Projected repulsion in K¹⁴⁺ at spin 5/2

In atomic units and in the continuum, five electrons around a fixed charge 19 have H = Σ (pᵢ²/2 − 19/rᵢ) + Σ 1/rᵢⱼ, with ten pairs. Bound the lowest energy E with 5 spins up and 0 down.

Final and intermediate bounds are rounded outwards (lower ones down, upper ones up). Gaps come from the printed bounds.

1. Bare shells. Without repulsion, E ≥ −(361/2)·(1 + 4/4) = −361, and the next bare level is 1805/72 higher.

2. One projection. By convexity and Σ rᵢⱼ² ≤ 5Σ rᵢ², the repulsion V is at least 10^(3/2)/√(5Σ rᵢ²). For nuclear charge Z, Z²⟨r²⟩ is 3, 42 and 30 in 1s, 2s and 2p, so the bare ground states have Z²⟨Σ rᵢ²⟩ ≤ 3 + 42 + 3·30 = 135. By Cauchy–Schwarz, V is at least their projector times a credit of 1/max⟨1/V⟩ (Bazley), which lifts them and leaves the next level in place. The credit is at least 19·10^(3/2)/√(5·135) ≥ 23.12, so E ≥ −361 + min(23.12, 1805/72) = −337.88.

3. Projections pair by pair. By Cauchy–Schwarz, 1/r₁₂ is at least the inverse of r₁₂'s matrix on the pair states with n ≤ 2, and zero on the rest. All pairs are triplets. In each block of spin, angular momentum and parity, the elements of Zr₁₂ between the configurations named are at most, in magnitude,
³S (1s2s): [6.27]
³Pᵉ (2p²): [7.22]
³Pᵒ (1s2p, 2s2p): [5.39, 0.57; 0.57, 8.91]
Each matrix is below the diagonal of its row sums, whose largest values are 6.27 for 1s2s, 5.96 for 1s2p, 9.48 for 2s2p and 7.22 for 2p². Inverting, each such pair repels by at least Z over that number.

4. Occupation numbers. The pairs repel by at least 3.030 (1s2s), 3.187 (1s2p), 2.004 (2s2p) and 2.631 (2p²). Any electron outside n ≤ 2 has at least −361/18 and is given no repulsion. So H is at least a function of the 1s, 2s and 2p occupations, and E is at least its minimum over those that the spins allow. The four lowest of the 16 choices are
1s¹ 2s¹ 2p³: −361/2 − 4·(361/8) + 3.030 + 3·3.187 + 3·2.004 + 3·2.631 ≥ −334.51
1s¹ 2s¹ 2p² with 1 at n ≥ 3: −361/2 − 3·(361/8) − 361/18 + 3.030 + 2·3.187 + 2·2.004 + 2.631 ≥ −319.89
1s¹ 2p³ with 1 at n ≥ 3: −361/2 − 3·(361/8) − 361/18 + 3·3.187 + 3·2.631 ≥ −318.48
1s¹ 2s¹ 2p¹ with 2 at n ≥ 3: −361/2 − 2·(361/8) − 2·(361/18) + 3.030 + 3.187 + 2.004 ≥ −302.65
So E ≥ −334.51.

5. A determinant's repulsion. Fill 1s 2s 2p₁ 2p₀ 2p₋₁ with spin up, all hydrogenic with charge ζ. In Slater integrals, ⟨V⟩ is
3F⁰(1s,2p) + F⁰(1s,2s) + 3F⁰(2p,2p) + 3F⁰(2p,2s) − 0.6F²(2p,2p) − G⁰(1s,2s) − G¹(1s,2p) − G¹(2p,2s),
or ζ times 3(59/243) + 17/81 + 3·(93/512) + 3·(83/512) − 0.6·(45/512) − 16/729 − 112/2187 − 45/512 ≤ 1.75574.

6. The upper bound. ⟨H⟩ ≤ ζ² − 36.24426ζ, and ζ ≈ 18.12 gives E ≤ −36.24426²/4 ≤ −328.41.

Result: −334.51 ≤ E ≤ −328.41. Relative to the trial energy's rise above step 1, 32.59, the gaps are 29.1% (one projection) and 18.7% (pair projections).

Second case. Projected repulsion in Fe²¹⁺ at spin 5/2. Five electrons around a fixed charge 26 have H = Σ (pᵢ²/2 − 26/rᵢ) + Σ 1/rᵢⱼ, with ten pairs.

1. Bare shells. Without repulsion, E ≥ −338·(1 + 4/4) = −676, and the next bare level is 845/18 higher.

2. One projection. The credit is at least 26·10^(3/2)/√(5·135) ≥ 31.64, so E ≥ −676 + min(31.64, 845/18) = −644.36.

3. Projections pair by pair. As in the last case.

4. Occupation numbers. The pairs repel by at least 4.146 (1s2s), 4.362 (1s2p), 2.742 (2s2p) and 3.601 (2p²). Any electron outside n ≤ 2 has at least −338/9 and is given no repulsion. The four lowest of the 16 choices are
1s¹ 2s¹ 2p³: −338 − 4·(169/2) + 4.146 + 3·4.362 + 3·2.742 + 3·3.601 ≥ −639.74
1s¹ 2s¹ 2p² with 1 at n ≥ 3: −338 − 3·(169/2) − 338/9 + 4.146 + 2·4.362 + 2·2.742 + 3.601 ≥ −607.11
1s¹ 2p³ with 1 at n ≥ 3: −338 − 3·(169/2) − 338/9 + 3·4.362 + 3·3.601 ≥ −605.17
1s¹ 2s¹ 2p¹ with 2 at n ≥ 3: −338 − 2·(169/2) − 2·(338/9) + 4.146 + 4.362 + 2.742 ≥ −570.87
So E ≥ −639.74.

5. A determinant's repulsion. As in the last case.

6. The upper bound. ⟨H⟩ ≤ ζ² − 50.24426ζ, and ζ ≈ 25.12 gives E ≤ −50.24426²/4 ≤ −631.12.

Result: −639.74 ≤ E ≤ −631.12. Relative to the trial energy's rise above step 1, 44.88, the gaps are 29.5% (one projection) and 19.2% (pair projections).

Third case. Projected repulsion in Ga²⁶⁺ at spin 5/2. Five electrons around a fixed charge 31 have H = Σ (pᵢ²/2 − 31/rᵢ) + Σ 1/rᵢⱼ, with ten pairs.

1. Bare shells. Without repulsion, E ≥ −(961/2)·(1 + 4/4) = −961, and the next bare level is 4805/72 higher.

2. One projection. The credit is at least 31·10^(3/2)/√(5·135) ≥ 37.73, so E ≥ −961 + min(37.73, 4805/72) ≥ −923.3.

3. Projections pair by pair. As in the last case.

4. Occupation numbers. The pairs repel by at least 4.944 (1s2s), 5.201 (1s2p), 3.270 (2s2p) and 4.293 (2p²). Any electron outside n ≤ 2 has at least −961/18 and is given no repulsion. The four lowest of the 16 choices are
1s¹ 2s¹ 2p³: −961/2 − 4·(961/8) + 4.944 + 3·5.201 + 3·3.270 + 3·4.293 ≥ −917.8
1s¹ 2s¹ 2p² with 1 at n ≥ 3: −961/2 − 3·(961/8) − 961/18 + 4.944 + 2·5.201 + 2·3.270 + 4.293 ≥ −868.1
1s¹ 2p³ with 1 at n ≥ 3: −961/2 − 3·(961/8) − 961/18 + 3·5.201 + 3·4.293 ≥ −865.8
1s¹ 2s¹ 2p¹ with 2 at n ≥ 3: −961/2 − 2·(961/8) − 2·(961/18) + 4.944 + 5.201 + 3.270 ≥ −814.2
So E ≥ −917.8.

5. A determinant's repulsion. As in the last case.

6. The upper bound. ⟨H⟩ ≤ ζ² − 60.24426ζ, and ζ ≈ 30.12 gives E ≤ −60.24426²/4 ≤ −907.3.

Result: −917.8 ≤ E ≤ −907.3. Relative to the trial energy's rise above step 1, 53.7, the gaps are 29.8% (one projection) and 19.6% (pair projections).